Quantum Max Cut on a graph with 6 vertices and 8 edges, with weights

On 6 qubits, hᵢⱼ = (1 − SWAPᵢⱼ)/2 projects on a singlet. Bound the top eigenvalue λ of Σ w hᵢⱼ over the 8 edges:
w = 2 on 2–3, 4–5
w = 1 on 1–2, 1–3, 2–5, 3–4, 4–6, 5–6

Bounds are rounded outwards (lower ones down, upper ones up). Percentages come from the printed bounds, and the share of λ that the matching achieves is rounded down.

Any state's score bounds λ from below. A maximum cut, {1,3,5,6} | {2,4}, misses 1–3, 5–6, and scores 8/2 as a product state. Singlets on the matching 2–3, 4–5 leave 1/4 on the other edges, and score 4 + 6/4 = 5.5.

From above, a star of d edges has Σh ≤ (d+1)/2, so the positive parts of 2⟨h⟩ − 1 form a fractional matching. Its dual, yᵢ + yⱼ ≥ w with y = 1 on {2,3,4,5} (0 elsewhere), gives λ ≤ (10 + 4)/2 = 7.

Squares of Hermitian operators are nonnegative, and expand by h² = h and {hᵢⱼ, hᵢₖ} = (hᵢⱼ + hᵢₖ − hⱼₖ)/2. Images are under the 4 symmetries generated by (2 3)(4 5) and (1 6)(2 4)(3 5).
  (7 − h₁₂ − 5h₂₃ − 4h₂₅)² = 49 − 8.5h₁₂ − 32.5h₂₃ − 28h₂₅ − 2.5h₁₃ − 2h₁₅ − 10h₃₅, weight 4, 4 images
  (8 − h₁₂ − 6h₂₃ − 4h₂₅)² = 64 − 10h₁₂ − 45h₂₃ − 34h₂₅ − 3h₁₃ − 2h₁₅ − 12h₃₅, weight 1, 4 images
  (3 − 2(h₁₂ + h₁₃ + h₂₃))² = 9 − 6(h₁₂ + h₁₃ + h₂₃), weight 39, 2 images
The weighted sum is ≥ 0, with constant 4×4×49 + 4×64 + 2×39×9 = 1742. Dropping non-edges, each coefficient of −h should reach 292w:
  1–2, 1–3, 4–6, 5–6: 4×8.5 + 4×2.5 + 10 + 3 + 39×6 = 291, short by 1 each
  2–3, 4–5: 2×4×32.5 + 2×45 + 39×6 = 584
  2–5, 3–4: 2×4×28 + 2×34 = 292
Since h ≤ 1, λ ≤ (1742 + 4)/292 < 5.9795.

Diagonalization certifies 5.79128 ≤ λ ≤ 5.79129. Measured from the lower end, the stars are 21% off and these squares 3.3%. At level k of a hierarchy, a semidefinite program finds the best sum of squares of degree-k polynomials in Paulis or swaps:
  Pauli level 1 (6 moments): λ ≤ 7.3751, 27% off
  swap level 1 (23 moments): λ ≤ 5.79192, 0.011% off
  Pauli level 2 (23 moments): λ ≤ 5.79129, <0.001% off
  swap level 2 (31 moments, 0.1 s): λ ≤ 5.79129, <0.001% off

Total spin 3 scores 0. For each lower total spin S, the top eigenvalue, and its bound from swap level 1 with ⟨hS²⟩ = S(S+1)⟨h⟩ imposed:
  S = 2, irrep [5,1], dimension 6 − 1 = 5: 3.5; bound 3.501
  S = 1, irrep [4,2], dimension 15 − 6 = 9: x/2 ≈ 5.746, where x⁴ − 25x³ + 210x² − 692x + 720 = 0; bound 5.754
  S = 0, irrep [3,3], dimension 20 − 15 = 5: x/2 ≈ 5.791, where x² − 14x + 28 = 0; bound 5.792
Only S = 0 has a bound reaching λ.

By the printed squares alone, the matching achieves 5.5/5.9795 ≥ 91.9% of λ.